Certified correlations of a spin-½ Heisenberg strip with four sites, two triangles and two pentagons per cell

Each cell n ∈ ℤ has spins aₙ, bₙ, cₙ and dₙ of length ½ (ħ = 1), and

H = Σₙ [aₙ·bₙ + aₙ·cₙ + aₙ·dₙ + bₙ·cₙ + bₙ·aₙ₊₁ + cₙ·dₙ + dₙ·bₙ₊₁].

Bound the mean of O = bₙ·cₙ, averaged over n, in every ground state, and then other correlations.

Bounds, including those on probabilities, are rounded outwards (lower ones down, upper ones up). Widths and probabilities come from the printed bounds.

The spectrum of O runs from −0.75 to 0.25. A matrix-product state of bond dimension χ = 48 has energy at most U = −1.8753 per cell. A ground state of H is a trial state for H + tΣₙO, so if that operator's energy is at least L(t), then t⟨O⟩ ≥ L(t) − U.

For t = 2, that operator is the sum of the translates of

K = a₂·b₂ + a₂·c₂ + a₂·d₂ + 3 b₂·c₂ + b₂·a₃ + c₂·d₂ + d₁·b₂.

The sectors of K begin at −3.073 for total spin 0, −3.266 for 1, −2.132 for 2 and 2.25 for 3. So ⟨O⟩ ≥ (−3.266 + 1.8753)/2 ≥ −0.696.

For t = −1, take

K = a₂·b₂ + a₂·c₂ + a₂·d₂ + b₂·a₃ + c₂·d₂ + d₁·b₂.

The sectors of K begin at −1.914 for total spin 0, −2 for 1, −0.781 for 2 and 1.5 for 3. So ⟨O⟩ ≤ (−2 + 1.8753)/(−1) ≤ 0.125.

Averaged over translations, any state's density matrix on the consecutive sites d₁, a₂, b₂, c₂, d₂, a₃, b₃, c₃, d₃, a₄, b₄ (written d₁…b₄) has equal marginals on its first and last seven spins. Minimizing the energy over all such matrices, at round values of t picked with hindsight from the optimization below, gives:

t | L(t) | ⟨O⟩
−0.2 | −1.8080 | ≤ −0.336
−0.1 | −1.8378 | ≤ −0.375
−0.05 | −1.8624 | ≤ −0.258
0.2 | −1.9987 | ≥ −0.617
0.5 | −2.177 | ≥ −0.604
1 | −2.495 | ≥ −0.620

With t optimized for each side, and shown rounded, the interval closes as follows. Each row rests on separate certificates, which are not printed. Widths are fractions of the operator's spectral range.

best cluster tried of each length, by L(0) | L(0) | best t (lower, upper) | ⟨O⟩ | width | time
d₁…a₃ | −2.071 | 2.3, −0.57 | −0.684 to 0.028 | 71% | 0.06 s
d₁…b₃ | −1.999 | 1.63, −0.407 | −0.670 to −0.005 | 67% | 0.07 s
c₁…b₃ | −1.957 | 1.045, −0.341 | −0.651 to −0.011 | 64% | 0.1 s
a₁…a₃ | −1.926 | 0.963, −0.2635 | −0.641 to −0.193 | 45% | 0.2 s
a₁…b₃ | −1.905 | 0.62, −0.19157 | −0.621 to −0.268 | 35% | 0.6 s
d₁…b₄ | −1.889 | 0.41, −0.136 | −0.602 to −0.390 | 21% | 2 s

Without any U, d₁…b₄ allows −0.75 to 0.25; with U = −1.071 (χ = 1), −0.75 to 0.25; with U = −1.596 (χ = 2), −0.746 to 0.215; with U = −1.802 (χ = 4), −0.685 to 0.002; with U = −1.8681 (χ = 8), −0.617 to −0.340.

The same method bounds other means. The last two columns, from the density matrix that gives L(0) and from the trial state, are uncertified.

operator | spectral range | proved on d₁…b₄ | width | at L(0) | trial state
aₙ·bₙ | 1 | −0.426 to −0.118 | 31% | −0.259 | −0.330
aₙ·cₙ | 1 | 0.011 to 0.235 | 22% | 0.160 | 0.201
aₙ·dₙ | 1 | −0.612 to −0.387 | 23% | −0.544 | −0.542
bₙ·cₙ | 1 | −0.602 to −0.390 | 21% | −0.528 | −0.538
bₙ·aₙ₊₁ | 1 | −0.361 to −0.109 | 25% | −0.225 | −0.175
cₙ·dₙ | 1 | −0.461 to −0.161 | 30% | −0.293 | −0.347
dₙ·bₙ₊₁ | 1 | −0.324 to −0.083 | 24% | −0.199 | −0.145
dₙ·aₙ₊₁ | 1 | −0.072 to 0.061 | 13% | −0.002 | 0.003
bₙ·dₙ | 1 | 0.096 to 0.223 | 13% | 0.173 | 0.199

These averages over n have consequences. The term aₙ·cₙ has a positive mean energy, at least 0.011. The spins aₙ and dₙ are entangled for at least some n, as −0.387 < −0.25, the limit for separable states, and form a singlet with mean probability 63.7 to 86.2%. The spins bₙ and cₙ are entangled for at least some n, as −0.39 < −0.25, and form a singlet with mean probability 64.0 to 85.2%. The sign of ⟨dₙ·aₙ₊₁⟩ stays open.